⁹²Rh in the p1/2–g9/2 shell model with pairing and quadrupole forces

⁹²Rh is modelled as seven protons and nine neutrons outside an inert ⁷⁶Sr core, in the finite basis of the orbits 1p1/2 and 0g9/2 at ε = 0 and 0.9 MeV. They interact only through isovector pairing of time-reversed states, with G = 0.25 MeV (so that a J = 0 pair in one orbit gains (j + ½)G), and the force −0.05 MeV·(r₁r₂/b²)² P₂(cos θ₁₂) between distinct nucleons, for oscillator orbitals of length b. Bound the ground-state energy E, the lowest of 10,842 levels.

After allowing for any numerical error, bounds are rounded outwards (lower ones down, upper ones up). Gaps come from the printed numbers, and each set of other percentages is rounded to sum to 100%.

Diagonal elements of the interaction V, in MeV:
p1/2–p1/2, J = 0, 1: −0.25, 0
p1/2–g9/2, J = 4, 5: 0, 0 (T = 0) and 0, 0 (T = 1)
g9/2–g9/2, J = 0…9: −1.62, −0.32, −0.24, −0.13, −0.01, 0.11, 0.18, 0.18, 0.07, −0.20
Between J = 0 pairs in p1/2, g9/2, V ≈ [−0.25, −0.56; −0.56, −1.62].

Average over all determinants of protons (p1/2)² (g9/2)⁵, neutrons (p1/2)² (g9/2)⁷. Pair counts times means of the unrounded V, isospin 0 then 1, are 3·0 + 3·(−0.2500) for p1/2–p1/2 and 19.25·(−0.0333) + 46.75·0.0130 for g9/2–g9/2, with a mean of 0 for the other 48 pairs. With Σε = 10.8, this centroid gives E ≤ 10.02.

H is the sum over 120 pairs of V + (ε₁ + ε₂)/15, whose lowest eigenvalues, with their (J, T), are at least −1.711 (0⁺, 1), −0.203 (1⁺, 0), −0.119 (2⁺, 1) and −0.081 (9⁺, 0). So E ≥ 120·(−1.711) ≥ −205.32. By Yang's bound one pair state holds at most 16·10/(2·24) = 10/3 pairs, so filling the multiplets gives E ≥ 10·(−1.711) + 10·(−0.203) + 50·(−0.119) + 50·(−0.081) ≥ −29.14.

Minimizing ⟨H⟩ over two-body density matrices that obey necessary conditions gives a lower bound. Coupled to good angular momentum, the matrix has 18 entries, with ⟨T²⟩ ≥ 2. D, Q and G require ⟨O†O⟩ ≥ 0 for O = aa, a†a† and a†a, and T1 and T2 require ⟨O†O + OO†⟩ ≥ 0 for a†a†a† and a†a†a, in blocks labelled by the rank, parity and isospin of O. Where a row's optimum clearly violates a block not yet imposed, one is named. The last row gives up isospin averaging, to fix exactly Z = 7 valence protons.
conditions | blocks, largest size | E ≥ | gap | violated eigenvalue | time
D | 14, 2 | −205.28 | 4500% | G(1⁺, 0): −9.8 | 10 ms
DQ | 28, 2 | −39.86 | 966% | G(1⁺, 0): −2.2 | 20 ms
DG | 38, 2 | 1.59 | 80% | Q(6⁺, 1): −0.095 | 30 ms
DQG | 52, 2 | 2.48 | 61% | T2(5/2⁺, 1/2): −0.19 | 40 ms
+T1 | 93, 5 | 2.69 | 57% | T2(5/2⁺, 1/2): −0.17 | 70 ms
+T2 | 140, 16 | 4.19 | 25% | – | 0.2 s
+sharp Z | 156, 32 | 4.30 | 22% | – | 0.4 s
From above, Hartree–Fock (0.2 s) gives 7.57 and diagonalization in the better parity sector (5,372 states, 0.8 s) gives 5.34. So 4.30 ≤ E ≤ 5.34 MeV, with the lower bound from the +sharp Z row, whose own certificate isn't printed. Gaps to that upper bound are shares of 4.68 MeV, the trial state's gain below the centroid.

In the trial state, the DQG certificate's squares make up its gap of 2.86 MeV (Q 42%, T² 32%, G 26%). Of its 24 G blocks, these matter most. Listed, from unrounded values, are the lowest eigenvalue at the DQ optimum, the MeV lost if the block is dropped, its squares' value in the trial state, and the main transitions in its leading square.
block | eigenvalue | loss | value | transitions
(3⁺, 0) | −2.21 | 1.0 | 0.04 | 100% g9/2→g9/2
(7⁺, 0) | −2.21 | 0.75 | 0.07 | 100% g9/2→g9/2
(1⁺, 0) | −2.21 | 0.73 | 0 | 100% g9/2→g9/2
(1⁺, 1) | −0.49 | 0.38 | 0.54 | 100% g9/2→g9/2
(5⁺, 0) | −2.21 | 0.34 | 0.03 | 100% g9/2→g9/2
(9⁺, 0) | −2.21 | 0.30 | 0.02 | 100% g9/2→g9/2
(5⁻, 0) | −1.44 | 0.26 | 0.01 | 94% g9/2→p1/2, 6% p1/2→g9/2
(4⁻, 0) | −1.44 | 0.22 | 0.01 | 94% g9/2→p1/2, 6% p1/2→g9/2

The orbits' occupations (uncertified), and the number of pairs in the fullest J = 0 isotriplet, with I the total spin:
optimum | p1/2 | g9/2 | pairs | ⟨I²⟩
DQ | 3.36 | 12.64 | 28.90 | −1095.7
DQG | 3.91 | 12.09 | 4.14 | 0.0
+T1 | 3.56 | 12.44 | 4.33 | 0.0
+T2 | 3.77 | 12.23 | 3.97 | 1.6
Hartree–Fock | 4.00 | 12.00 | 3.00 | 47.4
diagonalization | 3.79 | 12.21 | 3.77 | 0

The lowest level of each of these spins, with the same H, has these two lower bounds and upper bound:
I | DQG | +T2, proton number fixed exactly | E ≤
0 | 2.48 | 4.30 | 5.34
1 | 2.49 | 4.32 | 6.50
2 | 2.51 | 4.36 | 6.21
3 | 2.54 | 4.42 | 6.56
4 | 2.59 | 4.50 | 6.25
5 | 2.64 | 4.60 | 6.57
6 | 2.71 | 4.72 | 6.17
These figures can't order I = 1, 2, 3, 4, 5 or 6 against I = 0.